Onsager's bound for 73 ions in a round harmonic trap

73 classical point ions move in three dimensions: 3 of kind A (charge q = 1, stiffness s = 1), 30 of kind B (charge q = 1, stiffness s = 3), 15 of kind C (charge q = 1, stiffness s = 6) and 25 of kind D (charge q = 1, stiffness s = 8). A pair at distance r has the energy qq′/r, and the trap gives each particle qsρ²/2, where ρ is its distance from the centre. Enclose the lowest energy E₀.

Bounds are rounded outwards (lower ones down, upper ones up). Percentage gaps come from the printed bounds.

Onsager's idea is to smear each charge over a ball of radius a. By Newton's theorem that can only lower the repulsions, and it adds the self-energy 3q²/(5a). The result is a charged fluid, whose energy is convex in its density, so it can't lie below the fluid's equilibrium.

The fluid. A layer that encloses the charge y balances at ρ³ = y/s, and adds (3/2)(sy²)^(1/3) per unit charge, whose integral is 0.9(sy⁵)^(1/3). Stiffer kinds lie inside, with empty gaps between them.
kind | y | ρ | energy
D | 0 to 25 | 0 to 1.462 | 384.74
C | 25 to 40 | 1.609 to 1.882 | 415.55
B | 40 to 70 | 2.371 to 2.858 | 936.01
A | 70 to 73 | 4.121 to 4.179 | 77.52
The total is 1813.82.

Smearing also raises a particle's trap energy by (3/10)qsa². The two costs are least at a³ = q/s, when the ball has the fluid's density, and then total 0.9q²/a. The table uses the unrounded a.
kind | a | cost each | cost in all
A | 1 | 0.9 | 2.70
B | 0.6934 | 1.29802 | 38.94
C | 0.5503 | 1.63541 | 24.53
D | 0.5 | 1.8 | 45.00
Subtracting 111.17 gives E₀ ≥ 1702.6.

The best of 300 numerical descents gives 1702.6 ≤ E₀ ≤ 1716.6. Its particles lie at these ρ:
kind | fluid | crystal | 2a | median distance to the nearest particle of any kind
A | 4.12–4.18 | 3 at 4.08 | 2.00 | 2.12
B | 2.37–2.86 | 30 at 2.56–2.61 | 1.39 | 1.31
C | 1.61–1.88 | 15 at 1.67–1.70 | 1.10 | 0.92
D | 0.00–1.46 | 4 at 0.38–0.72, 21 at 0.91–1.27 | 1.00 | 0.80

Overlapping balls account for 0.9% of the gap (uncertified, from unrounded values): 3 BC pairs within 1.24, the closest at 1.21 (under 0.1%); 1 CC pair within 1.10, the closest at 1.07 (under 0.1%); 54 CD pairs within 1.05, the closest at 0.88 (0.1%) and 74 DD pairs within 1.00, the closest at 0.78 (0.8%). The rest is the smeared crystal's energy above the fluid's. Relative to the correlation energy, 97.22, by which the crystal undercuts the 1813.82 of the fluid, the gap is 14%. Other shapes, each at its best size, do no better:
smearing | lower bound | gap
hollow spheres | 1697.1 | 20%
Gaussian clouds | 1698.8 | 18%
balls of one radius, 0.575 | 1699.6 | 17%

By the virial theorem the trap holds a third of E₀, so in any ground state its energy is between 567.5 and 572.2.